18 spin-polarized electrons on Haldane's sphere at 2l = 32 with V₁, V₃ and V₅ repulsion

N = 18 spin-polarized electrons share the 33 orbitals of one Landau level on a sphere, a finite shell with l = 16. That is one flux quantum above the value 2l = (5/3) N + 1 of Jain's ν = 3/5 state. With n_m the number of pairs of angular momentum 2l − m (m odd), and Haldane's pseudopotentials V_m as coefficients,
H = n₁ + n₃ + n₅.
Bound the ground-state energy E.

Bounds are rounded outwards (lower ones down, upper ones up), and the certificate's constant down. Gaps come from the printed numbers, and the shares of the excess are rounded to sum to 100%.

The 16 numbers n_m ≥ 0 sum to 153. Spread evenly over the pair states they give 51.29, the mean energy of all 1.0×10⁹ states. The occupations 111000000011111111111100000000111 of the L_z orbitals give E ≤ 45.00. An unrestricted determinant (0.3 s) gives E ≤ 44.58. Gaps to the best upper bound are given as shares of the 6.71 gained below that mean.

Minimizing ⟨H⟩ over mean n_m, under conditions that every state obeys, bounds E from below. The rank-k density multipole has the square G_k = 18 + 2 Σ R_k(m) n_m ≥ 0, where the 6j symbol in R_k(m) = 33(−1)^m{16 16 32−m; 16 16 k} makes it a polynomial in x = (32 − m)(33 − m)/544 − 1: R₁ = x, R₂ = (1632 x² + 3 x − 544)/1085. The 15 holes form h_m = n_m − (1/11) w_m ≥ 0 pairs in a channel of w_m states, so n₁ ≥ 63/11, n₃ ≥ 59/11, n₅ ≥ 5 and so on.
The G_k with k ≤ 1 leave the bound at the trivial 0.
With G₁ and G₂ alone, the minimum 7.09 has n₁ ≈ 7.09, n₇ ≈ 109.58 and n₃₁ ≈ 36.33, where R₂ ≈ 0.521, −0.444, 0.989 and G₁ = G₂ = 0. Dually, with rounded multipliers, every V_m ≥ 0.1216 + 0.6989 R₁ + 0.5811 R₂, and Σ R_k n_m ≥ −9, so E ≥ 153·0.1216 − 9·1.2800 ≥ 7.08.
With G₁, …, G₃ alone, the minimum 19.75 has n₁ ≈ 19.75, n₇ ≈ 76.71, n₁₉ ≈ 28.34 and n₂₁ ≈ 28.20, where R₃ ≈ 0.174, −0.280, 0.265, 0.054 and G₁ = G₂ = G₃ = 0. Dually, again with rounded multipliers, every V_m ≥ 0.2097 + 0.5562 R₁ + 0.5484 R₂ + 0.2676 R₃, so E ≥ 153·0.2097 − 9·1.3722 ≥ 19.73.
With G₁, …, G₆ alone, the minimum 20.09 has n₁ ≈ 20.09, n₇ ≈ 75.23, n₁₉ ≈ 51.69, n₂₁ ≈ 0.686 and n₃₁ ≈ 5.31, where R₆ ≈ −0.451, −0.062, 0.001, −0.296, 0.923 and G₁ = G₂ = G₃ = G₆ = 0.
With G₁, …, G₈ alone, the minimum 28.68 has n₁ ≈ 18.52, n₃ ≈ 10.17, n₇ ≈ 46.18, n₁₁ ≈ 12.20, n₁₃ ≈ 34.71, n₂₁ ≈ 5.60, n₂₃ ≈ 16.93 and n₃₁ ≈ 8.70, where R₈ ≈ −0.385, 0.305, −0.093, 0.122, −0.225, 0.197, −0.178, 0.868 and G₁ = G₂ = G₃ = G₅ = G₆ = G₇ = G₈ = 0.
Each row gives the bound, and the multipole that its minimum violates most, both from unrounded n_m.
conditions | E ≥ | gap | worst multipole | time
G_k, k ≤ 1 | 0.00 | 664% | G₂ = −131 | <1 ms
G_k, k ≤ 2 | 7.09 | 559% | G₇ = −120 | 1 ms
G_k, k ≤ 3 | 19.75 | 370% | G₇ = −59 | 2 ms
G_k, k ≤ 4 | 19.75 | 370% | G₇ = −59 | 2 ms
G_k, k ≤ 5 | 19.75 | 370% | G₇ = −59 | 2 ms
G_k, k ≤ 6 | 20.09 | 365% | G₇ = −82 | 2 ms
G_k, k ≤ 8 | 28.68 | 237% | G₁₉ = −25 | 5 ms
G_k, k ≤ 10 | 28.78 | 235% | G₁₂ = −21 | 6 ms
G_k, k ≤ 12 | 29.46 | 225% | G₁₃ = −31 | 10 ms
G_k, k ≤ 16 | 30.72 | 207% | G₁₈ = −11 | 20 ms
G_k, k ≤ 20 | 30.89 | 204% | G₂₁ = −7.3 | 20 ms
G_k, k ≤ 28 | 31.22 | 199% | all ≥ 0 | 50 ms
all G_k, holes | 32.86 | 175% | all ≥ 0 | 80 ms

A rounded certificate for the full linear program subtracts
0.4348 G₁ + 0.3434 G₂ + 0.1022 G₃ + 0.0663 G₅ + 0.1936 G₆ + 0.2146 G₇ + 0.0878 G₈ + 0.0248 G₁₁ + 0.0633 G₁₂ + 0.0472 G₁₃ + 0.0239 G₁₈ + 0.0194 G₁₉ + 0.3846 h₅ + 0.0353 h₁₇ + 0.0593 h₁₉
from H, leaving the constant −27.01537 and pair energies ≥ 0.39132. So E ≥ 153·0.39132 − 27.01537 ≥ 32.85. The best trial state's excess of 11.73 over that sits, by unrounded values, in h₅ (31%), G₇ (14%), G₆ (11%), G₈ (8%), G₂ (8%) and G₁₂ (5%), with the other 23% in smaller terms. The unrounded certificate, which isn't printed, proves the stronger 32.86.

For cubic O, O†O + OO† has no three-body part, so it constrains the n_m too. Its positivity for O = a†a†a† (T1: 43 blocks up to 6×6, 0.1 s) gives 37.16 (gap 111%). Adding O = a†a†a (T2: 47 blocks up to 16×16, 0.3 s) gives 40.08 (gap 67%). In all, 40.08 ≤ E ≤ 44.58, with the lower bound from the run with T2, whose own certificate isn't printed.

The mean n_m for m ≤ 19 at each optimum, and the structure factor from all the unrounded n_m (uncertified):
m | x | spread evenly | linear program | + T1, T2 | best trial
1 | 0.82 | 18.26 | 18.47 | 17.05 | 16.22
3 | 0.60 | 17.10 | 9.40 | 13.09 | 13.94
5 | 0.39 | 15.94 | 5.00 | 9.94 | 14.42
7 | 0.19 | 14.78 | 34.50 | 23.73 | 17.14
9 | 0.01 | 13.62 | 11.03 | 14.45 | 17.20
11 | −0.15 | 12.46 | 15.98 | 16.28 | 15.15
13 | −0.30 | 11.30 | 18.08 | 10.39 | 11.77
15 | −0.44 | 10.14 | 8.48 | 10.72 | 9.15
17 | −0.56 | 8.98 | 2.82 | 8.35 | 7.28
19 | −0.67 | 7.82 | 2.45 | 4.52 | 6.55
G_k/18 for k = 1, …, 12, linear program: 0, 0, 0, 2.61, 0, 0, 0, 0, 0.78, 1.66, 0, 0.
+ T1, T2: 0.02, 0.10, 0.30, 1.57, 0.32, 0.21, 0.23, 0.37, 0.93, 0.63, 0.46, 0.28.
Best trial: 0.06, 0.14, 0.22, 1.38, 0.32, 0.37, 0.42, 0.62, 0.51, 0.55, 0.54, 0.55.

Adding ⟨H⟩ ≤ 44.58 and extremizing each quantity proves that every ground state has 11.58 ≤ ⟨n₁⟩ ≤ 21.27, 9.48 ≤ ⟨n₃⟩ ≤ 23.18, 1.63 ≤ ⟨G₄⟩ ≤ 34.32 and G₁ ≤ 11.1. As L(L + 1) = 272 G₁, its angular momentum is L ≤ 54, out of a possible 135.